Is Seidl's plan optimal for four electrons with a softened Coulomb repulsion?

On a continuous line, the unit cells from x = 0 to 7 have constant densities ρ = A 0.2, B 0.3, C 0.5, D 0.9, E 0.6, F 0.6, G 0.9. Pairs at distance d repel with w = 1/√(d² + 9). V is the least mean repulsion of any plan, a joint distribution of the 4 positions with density ρ.

Bounds on V are rounded outwards (lower ones down, upper ones up), and percentages come from the printed numbers. Numbers after “at least” are rounded down, and those after “within” up, as is the constant κ.

With ∫xρ = 16.8 and ∫x²ρ ≈ 83.53, the mean d² of a pair is at most (2/3)(83.53 − 282.24/4) ≈ 8.65, which would need a fixed centre of mass. As w is falling and convex in d², V ≥ 1.428.

The running totals of ρ are 0.2, 0.5, 1, 1.9, 2.5, 3.1, 4. Seidl's plan puts particles where they reach t, t + 1, t + 2 and t + 3, for t uniform in (0, 1), moving linearly through
t | positions | repulsion, at the unrounded positions
0 | 0, 3, 4.17, 5.83 | 1.427
0.1 | 0.5, 3.11, 4.33, 6 | 1.457
0.2 | 1, 3.22, 4.5, 6.11 | 1.494
0.5 | 2, 3.56, 5, 6.44 | 1.559
0.9 | 2.8, 4, 5.67, 6.89 | 1.588
1 | 3, 4.17, 5.83, 7 | 1.597
Integrating over t gives V ≤ 1.538237. The plan would be optimal if w were convex in d, but w is concave below d ≈ 2.12. The tangent at d = 3.82 stays under w down to 0, and using it on that stretch makes w convex and gives V ≥ 1.490384. The two differ because neighbours come within 1.17.

A plan on cell centres becomes a continuous one, with the same distances, when all particles slide together across their cells. This one gives V ≤ 1.5386:
probability | cells | d | repulsion, rounded
0.2 | ADEG | 3, 4, 6, 1, 3, 2 | 0.23570 + 0.20000 + 0.14907 + 0.31623 + 0.23570 + 0.27735 = 1.41405
0.1 | BDEG | 2, 3, 5, 1, 3, 2 | 0.27735 + 0.23570 + 0.17150 + 0.31623 + 0.23570 + 0.27735 = 1.51383
0.1 | BDFF | 2, 4, 4, 2, 2, 0 | 0.27735 + 0.20000 + 0.20000 + 0.27735 + 0.27735 + 0.33333 = 1.56538
0.1 | BEEG | 3, 3, 5, 0, 2, 2 | 0.23570 + 0.23570 + 0.17150 + 0.33333 + 0.27735 + 0.27735 = 1.53093
0.1 | CDEG | 1, 2, 4, 1, 3, 2 | 0.31623 + 0.27735 + 0.20000 + 0.31623 + 0.23570 + 0.27735 = 1.62286
0.4 | CDFG | 1, 3, 4, 2, 3, 1 | 0.31623 + 0.23570 + 0.20000 + 0.27735 + 0.23570 + 0.31623 = 1.58121

For a lower bound, take any plan and round each coordinate up or down at random, independently and without bias, to a mesh of spacing h. That adds a variance of h²/6 on average, so if w″ ≤ κ the repulsion rises by at most κh²/6 for each pair, or κh² in all. Here w″ peaks at d² = 13.5, and κ = 0.0075 suffices. Whatever the plan, each cell's weight goes equally to its ends, giving node occupations m. So for any potential u on the nodes, the rounded plan costs at least the mesh bound, Σmu + min(repulsion − Σu), minimized over all their configurations. For h = 1, with an optimal u rounded:
x = 0, 1, 2, 3, 4, 5, 6, 7: m = 0.1, 0.25, 0.4, 0.7, 0.75, 0.6, 0.75, 0.45; u = 0, 0.0938, 0.1969, 0.2868, 0.3252, 0.3107, 0.2491, 0.1433
Rounded down, Σmu is 0.9846 and the minimum is 0.53760, with particles at 0, 4, 4 and 6.

Finer meshes, with upper bounds from sliding plans across cells of side h (the best of which stands for V in gap/V), give
h | nodes | mesh bound | κh², rounded up | V ≥ | V ≤ | gap/V | time
1 | 8 | 1.5222 | 0.0075 | 1.5147 | 1.5386 | 1.6% | 0.02 s
1/2 | 15 | 1.5275 | 0.0019 | 1.5256 | 1.5319 | 0.41% | 0.02 s
1/4 | 29 | 1.52920 | 0.00047 | 1.52873 | 1.53032 | 0.10% | 0.07 s
1/8 | 57 | 1.52962 | 0.00012 | 1.52950 | 1.52990 | 0.026% | 0.5 s
1/16 | 113 | 1.529729 | 0.000030 | 1.529699 | 1.529800 | 0.0066% | 5 s

In the finest mesh plan, particles can coincide, and the centre of mass has variance 0.060, against 0.24 in Seidl's. A particle's mean distance to its nearest neighbour, by its cell, is (uncertified)
cell | A | B | C | D | E | F | G
Seidl's plan | 2.61 | 1.89 | 1.34 | 1.33 | 1.29 | 1.37 | 1.42
mesh plan | 3.35 | 2.33 | 0.78 | 0.82 | 0.65 | 0.76 | 1.58

The best of these bounds are 1.529699 ≤ V ≤ 1.529800, so Seidl's plan is too high by at least 0.55%. Changing the range in w = 1/√(d² + s), and taking the better of the mesh h = 1/8 and the bounds from Seidl's plan:
s | V ≥ | V ≤ | Seidl's plan | which is
1 | 2.49879 | 2.49909 | 2.49909 | within 0.013%, but not proved optimal
4 | 1.9363 | 1.9371 | 1.9398 | too high by at least 0.13%
25 | 1.05544 | 1.05560 | 1.06077 | too high by at least 0.48%
81 | 0.635699 | 0.635739 | 0.637459 | too high by at least 0.27%